Bounds on the strength of the ¹Ag → ¹B₃u line of carbon suboxide

Carbon suboxide, C₃O₂, has the SMILES O=C=C=C=O, whose order numbers its heavy atoms. It is held planar, with these (y, z) in Å and their images under y → −y and z → −z: O1 (0, −2.45), C2 (0, −1.28), C3 (0, 0). Ĥ is the Coulomb Hamiltonian of 24 electrons (10 more are frozen) in 14 orbitals: 4σg² 3σu² 5σg² 4σu² 6σg² 5σu² 1πu⁴ 1πg⁴ 2πu⁴ of Hartree–Fock (RHF) in cc-pVDZ, and the lowest 2 of the 8 virtual combinations closest to the STO-3G space. Its rounded integrals define a finite-basis problem, not the continuum one. Energies are in mEh, with totals counted from E(RHF) = −263.299 Eh. The Fock levels are 4σg −1496, 3σu −1494, 5σg −1113 (42% on C3), 4σu −942 (44% on C3), 6σg −759, 5σu −747, 1πu −665, 1πg −634, 2πu −405 (56% on C3) and 2πg 134. Percentages are uncertified weights of orbitals on atoms and, below, of vectors in excitations i → a of the RHF determinant (only the largest are listed). The active orbitals are then relaxed to minimize the mean energy of the two states below (CASSCF), and keep their names.

ψ₀ is the lowest of 465 ¹Ag states and ψ₁ the lowest of 392 ¹B₃u states (in D₂h), ω above it. Bound T = |⟨ψ₁|Σx|ψ₀⟩|, with the sum over electrons, in bohr, and this component's oscillator strength f = ⅔ωT² (ω in Eh), given sharp floors under the next level of each symmetry. The trial pairs φ₀, φ₁ start from the determinant with RHF's occupations and its best combination of single excitations (rank 0/1), and are improved by the Ritz method in their Krylov spaces. Bounds are rounded outwards. Widths are taken from the printed bounds; other table entries, intermediate steps and diagnostics use unrounded values.

As an exception, the bounds on f come from the printed ones on T and ω. The sines s₀ and s₁ and the margin e are rounded up, and the percentage after “at least” down.

ψ₁ is 80% 5σu → 2πg and 15% 6σg 2πu → 2πg². The second levels, rounded down and proved by untimed Cholesky factorizations, are β = 272 for ¹Ag (71% 1πg → 2πg) and 578 for ¹B₃u (71% 6σg 2πu → 2πg²). Filling the highest eigenvalues of x in these orbitals, 0.83, 0.72, 0.66, 0.63, 0, 0, 0, 0, 0, 0, −0.63 and −0.66, with 24 electrons gives ‖Σx‖ ≤ 3.2.

A trial state with mean energy E and spread σ is within an angle tan θ ≤ σ/(β − E) of its target; call the resulting sines s₀ and s₁. Let t = |⟨φ₁|Σx|φ₀⟩|, and let Δ_j = √(‖Σx φ_j‖² − t²) be the size of whatever else the operator makes of φ_j. Splitting each ψ along and across its φ, Cauchy–Schwarz puts T within e = s₁Δ₀ + s₀Δ₁ + s₀s₁‖Σx‖ of t cos θ₀ cos θ₁.

At Krylov 8, tan θ₀ ≤ 6.549/(272 + 65.62) and tan θ₁ ≤ 14.60/(578 − 369.25), so s₀ = 0.0194 and s₁ = 0.0698. There t = 0.2746, Δ₀ = 0.883 (86% 4σu → 2πg) and Δ₁ = 0.710 (66% 4σu 5σu → 2πg² and 11% 5σu² → 2πg²). So e = 0.0698×0.883 + 0.0194×0.710 + 0.0194×0.0698×3.2 ≈ 0.0798, and T lies between 0.9974×0.2746 − e and 0.2746 + e, in [0.19, 0.36]. Temple's corrections σ²/(β − E) are 0.127 and 1.02, which put ω in [433.8, 435.0] about E₁ − E₀ = 434.87.
trial pair | dimensions | ms | t | Δ₀ | Δ₁ | s₀ | s₁ | T | ω | f
rank 0/1 | 1/3 | 0.3 | 0.2552 | 0.909 | 0.709 | 0.778 | 0.983 | [0, 4.2] | [−1352, 860] | ≤ 11
Krylov 2 | 2/2 | 0.8 | 0.2536 | 0.888 | 0.708 | 0.473 | 0.818 | [0, 2.6] | [134, 551] | [0, 2.5]
Krylov 4 | 4/4 | 1 | 0.2535 | 0.889 | 0.708 | 0.194 | 0.415 | [0, 1.1] | [397, 453] | [0, 0.37]
Krylov 6 | 6/6 | 2 | 0.2644 | 0.888 | 0.709 | 0.0674 | 0.188 | [0, 0.52] | [428.1, 437.3] | [0, 0.079]
Krylov 8 | 8/8 | 3 | 0.2746 | 0.883 | 0.710 | 0.0194 | 0.0698 | [0.19, 0.36] | [433.8, 435.0] | [0.010, 0.038]
Krylov 12 | 12/12 | 4 | 0.2879 | 0.878 | 0.714 | 0.00290 | 0.0166 | [0.271, 0.305] | [434.569, 434.630] | [0.0212, 0.0270]
Krylov 16 | 16/16 | 5 | 0.2893 | 0.878 | 0.714 | 0.000242 | 0.00264 | [0.2868, 0.2919] | [434.615, 434.618] | [0.02383, 0.02469]
Krylov 24 | 24/24 | 7 | 0.2889 | 0.878 | 0.714 | 4.03×10⁻⁶ | 4.96×10⁻⁵ | [0.288899, 0.288993] | [434.616, 434.617] | [0.024182, 0.024199]

At Krylov 24, 94% of e comes from the upper state's angle alone; the upper state is 209 below its β, and the lower one 338. T's interval, of first order in the errors, is 0.033% of its middle wide, while ω's, of second order, is 0.00023%. This space has no diffuse or outer correlating orbitals, so the real line can lie far from the model's. The starting pair gives f = 0.0211, at least 12% too low.